The best order of 6 unequal ions in a linear harmonic trap

6 classical particles move on the x axis: 3 of kind A (charge q = 1, trap energy 0.5x²), 2 of kind B (charge q = 2, trap energy 2x²) and 1 of kind C (charge q = 3, trap energy 0.5x²). A pair at distance r adds qq′/r. Find the order in the ground state, and enclose its energy E₀.

Bounds, including the cost of other orders, are rounded outwards (lower ones down, upper ones up), and the closest rival's energy down and its slack up. Percentages come from the printed bounds.

Clusters first. Write each trap energy as kx²/2. The k total 12, so Lagrange's identity bounds the trap energy below by Σ_pairs kk′r²/24, and each pair can be minimized alone.
pair | number | energy | best r | minimum
AA | 3 | (1/24)r² + 1/r | 2.289 | 0.6552
AB | 6 | (1/6)r² + 2/r | 1.817 | 1.6510
AC | 3 | (1/24)r² + 3/r | 3.302 | 1.3628
BB | 1 | (2/3)r² + 4/r | 1.442 | 4.1602
BC | 2 | (1/6)r² + 6/r | 2.621 | 3.4341
So E₀ ≥ 26.98. The sum of a triple's three such pair energies has the minimum (certified as below) AAA 2.193 (×1), ABA 4.089 (×6), AAC 3.611 (×3), ABB 7.913 (×3), ABC 6.547 (×6), BBC 11.487 (×1). Each pair lies in 4 triples, and dividing the total by 4 gives E₀ ≥ 28.01. The 15 clusters of 4, divided by 6, give 29.34. The 6 clusters of 5, divided by 4, give 30.54.

In a fixed order each pair energy is convex in x′ − x, so it lies above its tangent at trial positions, a constant force qq′/r². The particles then decouple. With G the net force on one from the others, minimizing kx²/2 − Gx gives E ≥ E_trial − Σ (kx − G)²/(2k) for that whole order. Take AABBAC at −2.39, −1.53, −0.56, 0.44, 1.43, 2.96. For each later particle, a row gives the distance, the pair energy and the force on that particle.
A₁ | 0.86, 1.16279, 1.352 | 1.83, 1.0929, 0.597 | 2.83, 0.70671, 0.25 | 3.82, 0.26178, 0.069 | 5.35, 0.56075, 0.105
A₂ | 0.97, 2.06186, 2.126 | 1.97, 1.01523, 0.515 | 2.96, 0.33784, 0.114 | 4.49, 0.66815, 0.149
B₃ | 1, 4, 4 | 1.99, 1.00503, 0.505 | 3.52, 1.70455, 0.484
B₄ | 0.99, 2.0202, 2.041 | 2.52, 2.38095, 0.945
A₅ | 1.53, 1.96078, 1.282
particle | G | kx | slack
A₁ | −2.373 | −2.39 | 0.000145
A₂ | −1.552 | −1.53 | 0.000242
B₃ | −2.266 | −2.24 | 8.45×10⁻⁵
B₄ | 1.779 | 1.76 | 4.51×10⁻⁵
A₅ | 1.447 | 1.43 | 0.000145
C₆ | 2.965 | 2.96 | 1.25×10⁻⁵
The rows' pair energies sum to 3.78493 + 4.08308 + 6.70958 + 4.40115 + 1.96078, and the trap adds 10.44415. The minimum for AABBAC is therefore in [31.3829, 31.3837].

trial for AABBAC | lower | upper | gap/E₀
equal spacing 1.1 from −2.65, matched to the equilibrium | 27.7 | 32.2 | 14%
equilibrium rounded to 0.1 | 31.17 | 31.42 | 0.80%
equilibrium rounded to 0.01 | 31.38298 | 31.38367 | 0.0022%
equilibrium rounded to 0.001 | 31.3835485 | 31.3835540 | 1.8×10⁻⁵%
Measured from the final upper bound, the cluster bounds leave 14%, 11%, 6.5% and 2.7%.

The closest rival, AAABBC, taken at −2.57, −1.75, −1.04, −0.18, 0.83, 2.76, has the unbalanced forces 0.027, −0.006, −0.033, −0.03, 0.036, 0.006, so it can't go below its energy less its slack, 31.904 − 0.002 = 31.902. Certifying all 30 orders (up to reflection) at their equilibria, in interval arithmetic, took 0.03 s. The table has the lowest 14 and the highest two.
rank | order | spacings | E, at least
1 | AABBAC | 0.86, 0.97, 1.00, 0.99, 1.53 | 31.3835528
2 | AAABBC | 0.82, 0.71, 0.86, 1.01, 1.93 | 31.904
3 | ABBAAC | 1.18, 1.00, 0.86, 0.73, 1.47 | 32.095
4 | AABABC | 0.85, 0.95, 0.78, 0.79, 1.90 | 32.44
5 | ABABAC | 1.16, 0.78, 0.79, 0.98, 1.52 | 32.51
6 | ABAABC | 1.15, 0.75, 0.59, 0.76, 1.89 | 33.69
7 | AABBCA | 0.85, 0.97, 1.00, 1.45, 1.11 | 33.97
8 | BABAAC | 0.78, 0.79, 0.84, 0.72, 1.46 | 33.97
9 | BBAAAC | 1.01, 0.78, 0.64, 0.70, 1.44 | 34.07
10 | BAABAC | 0.75, 0.59, 0.76, 0.97, 1.51 | 34.50
11 | ABBACA | 1.18, 1.00, 0.87, 1.15, 1.08 | 34.73
12 | ABABCA | 1.16, 0.77, 0.79, 1.43, 1.10 | 35.15
13 | BAAABC | 0.73, 0.57, 0.57, 0.74, 1.88 | 35.75
14 | AACBBA | 0.79, 0.97, 1.24, 1.00, 1.18 | 36.26
29 | BAAACB | 0.70, 0.55, 0.56, 0.87, 0.99 | 43.69
30 | BAACAB | 0.70, 0.56, 0.84, 0.83, 0.71 | 44.16
The first equilibrium's energy is at most 31.3835529. So 31.3835528 ≤ E₀ ≤ 31.3835529, and the ground state is AABBAC. Any inequivalent order costs at least 0.52 more, about 1.7% of E₀.